Closed-walk bounds for the Γ-matrix Kitaev model on the pendant-spin square lattice, K = (1, 1)

Spins 3/2, each with five anticommuting Hermitian matrices Γ that square to 1, sit on the infinite square lattice with one extra site hanging from every site. Its 2D cell has two sites (A, B), and A(1,0) is A shifted by (1,0) cells. Each cell's three bonds form two symmetry classes:
class 1, K₁ = 1: A–A(1,0), A–A(0,1) (making a connected net)
class 2, K₂ = 1: A–B (to the pendant sites, making dimers)
A site uses a different Γ for each of its bonds in H = Σ K ΓᵢΓⱼ. Bound the ground-state energy per site, e, without assuming a flux sector.

Bounds are rounded outwards (lower ones down, upper ones up). Gaps come from the printed bounds.

Kitaev's mapping turns H into free Majorana fermions with conserved bond signs uᵢⱼ = −uⱼᵢ = ±1. For the best signs, e = −⟨|ε|⟩/2, averaged over the eigenvalues ε of Mᵢⱼ = iKuᵢⱼ. Row sums show |ε| ≤ 5. The moments μₙ = ⟨εⁿ⟩ count closed walks, and odd loops cancel against their reverses. Let w₁, w₂ be the mean product of iu around these loops, from −1 (π flux) to 1:
w₁: A–A(1,0)–A(1,1)–A(0,1), one square a cell
w₂: A–A(1,0)–A(1,1)–A(1,2)–A(0,2)–A(0,1), two hexagons a cell
With ΣK² = 5 at A and 1 at B,
  μ₂ = 3
  μ₄ = 23 + 4w₁
  μ₆ = 219 + 96w₁ + 12w₂
  μ₈ = 2291 + 1664w₁ + 400w₂ + 88v
where −1 ≤ v ≤ 1 averages the nine further loops a cell that 8 steps can trace.

Cauchy–Schwarz gives e ≥ −√μ₂/2 ≥ −0.8661. An even polynomial that touches t = |ε| from above at 1 and 3 uses more:
  171 + 235t² − 23t⁴ + t⁶ − 384t = (t − 1)²(t − 3)²(19 + 8t + t²) ≥ 0.
Averaging gives 384⟨|ε|⟩ ≤ 566 + 4w₁ + 12w₂, which is at most 582, at w₁ = 1 and w₂ = 1. So e ≥ −97/128 > −0.7579.

For a trial sector, take u = 1 along each bond as listed, but −1 on A(0,1)–A(0,2), repeated by (1,1) and (1,−1). Then w₁ = −1 and w₂ = 1, and this sector has μ₄ = 19 and μ₆ = 135. Hölder's inequality gives e ≤ −√(μ₂³/μ₄)/2 ≤ −0.5960, and polynomials under |ε| of degree 8, 12 and 60 give −0.6344, −0.6579 and −0.7011. An uncertified band sum is −0.7013.

Any even polynomial above |ε| on [0, 5] bounds e from below once every loop is given its worst flux. A linear program picks one of each degree, and Sturm's theorem checks it. The last two columns describe the uncertified optimum, and like the gap they use the loop relations.
degree | loop types | e ≥ | with loop relations | relative gap to −0.7011 | touches at t | w₁, w₂
2 | 0 | −0.8661 | −0.8661 | 24% | 1.7 | –
4 | 1 | −0.8322 | −0.8322 | 19% | 1.6, 5.0 | −1
6 | 2 | −0.7504 | −0.7504 | 7.0% | 1.0, 3.1 | −0.37, 1
8 | 6 | −0.7432 | −0.7366 | 5.1% | 0.9, 2.9, 5.0 | −0.41, 1
10 | 15 | −0.7307 | −0.7181 | 2.4% | 0.7, 2.6, 3.5 | −0.57, 0.50
12 | 56 | −0.7280 | −0.7149 | 2.0% | 0.7, 2.5, 3.5, 5.0 | −0.58, 0.58
The 4918 loop relations at degree 12 are among the linear inequalities that follow when two loops' signs fix that of a third.

The best lower bound is the table's entry for degree 12 with loop relations, from a separate polynomial that isn't printed. So −0.7149 ≤ e ≤ −0.7011. The 0.0138 between the bounds is too wide for this energy argument to fix the sign of w₁ or w₂.